Si–D stretches of chloro(fluoromethyl)silane, deuterated, with 2 quanta

In chloro(fluoromethyl)silane (SMILES FC[SiH2]Cl), with the dihedral Cl–Si–C–F near 180°, take 2 Si–D bonds that share their Si atom (with D in place of H), namely those of the SiD₂ group, and no other motion. With Δrᵢ a bond's extension and Morse parameters a = 1.47 Å⁻¹, let xᵢ = aᵢΔrᵢ ∈ ℝ, pᵢ = −i∂/∂xᵢ and yᵢ = 1 − exp(−xᵢ). Masses, angles and B3LYP/def2-SVP force constants, rounded, give in cm⁻¹

H = 19.4(p₁² + p₂²) − 0.91p₁p₂ + 34100(y₁² + y₂²) + 550y₁y₂.

With eigenvalues E₀ ≤ E₁ ≤ … counted by multiplicity, enclose the cluster E₃ to E₅, in which the bonds share 2 quanta. All claims are about this model, not about experiment.

Bounds, including derived ones and the highest Ritz value, are rounded outwards (lower ones down, upper ones up), and the fraction paid for each cross term is rounded up. Percentages come from the printed numbers.

Uncoupled, the Morse levels are 1626.702(v + ½) − 19.4(v + ½)². In products of those states the cluster's diagonal energies are 4754.4 for |20⟩, |02⟩; 4793.5 for |11⟩. Moving one quantum gives elements such as ⟨20|H|11⟩ = −16.8; for harmonic bonds 1 and 2 with a single quantum it would be −0.455·41.93 + 275/41.93 = −12.5, where 41.93 is √(34100/19.4). The eigenvalues of this block are the usual local-mode estimate, and are not bounds.

To count levels, pay for each cross term out of its two squares (2|ab| ≤ a² + b²). That leaves 0.976 of the pᵢ² terms and 0.991 of the yᵢ² terms, so H is at least a sum of Morse oscillators with levels 1599.815(v + ½) − 18.9344(v + ½)². It gives E₃ ≥ 4676.3, which is 66.1 too low. But it has just 6 states with at most 2 quanta, and the lowest of the others, |03⟩, proves E₆ ≥ 6162.5.

That is 1358 above the highest Ritz value in those 6 products, 4804.79, so Temple's inequality, with that Ritz vector's variance, gives E₅ ≥ 4803.06. For the other levels it would divide by spacings inside the cluster. Lehmann's method needs only the outer gap: if (H − λ)(H − 6162.5) is negative on a j-dimensional space, then E_(6−j) > λ. The table gives the distance between Lehmann's and Ritz's bounds before rounding (but with their floating-point margins), for three levels and for the widest in the cluster, which is also given relative to the cluster's spread of 61.6.

quanta in the basis | functions | E₀ | E₃ | E₅ | widest | widest/spread | time
≤ 2 | 6 | 0.0068 | 1.4 | 1.7 | 1.7 | 2.8% | 30 ms
≤ 4 | 15 | 1.3×10⁻⁵ | 0.15 | 0.075 | 0.15 | 0.24% | 30 ms
≤ 6 | 28 | 9.0×10⁻⁸ | 0.00040 | 0.00041 | 0.00041 | 0.00067% | 40 ms
≤ 8 | 45 | 2.1×10⁻⁸ | 3.3×10⁻⁶ | 3.9×10⁻⁶ | 4.2×10⁻⁶ | 6.8×10⁻⁶% | 30 ms

The best enclosures are 1616.88096 ≤ E₀ ≤ 1616.88097 and the following. The last column is the Ritz state's weight on products with all quanta in one bond, uncertified.

level | enclosure | block's eigenvalue | which is | weight
E₃ | [4742.40144, 4742.40146] | 4742.998 | too high | 0.82
E₄ | [4754.09404, 4754.09405] | 4754.685 | too high | 1.00
E₅ | [4804.03927, 4804.03928] | 4804.622 | too high | 0.18

The same calculation encloses the lower clusters. The lowest 2 levels of a cluster span [24.148, 24.149] with 1 quantum and [11.692, 11.693] with 2. So for these Si–D bonds the span provably shrinks from 1 to 2 quanta.

Gaps and ratios use the printed bounds unless stated. Intermediate decimals and uncertified values are each rounded from full precision.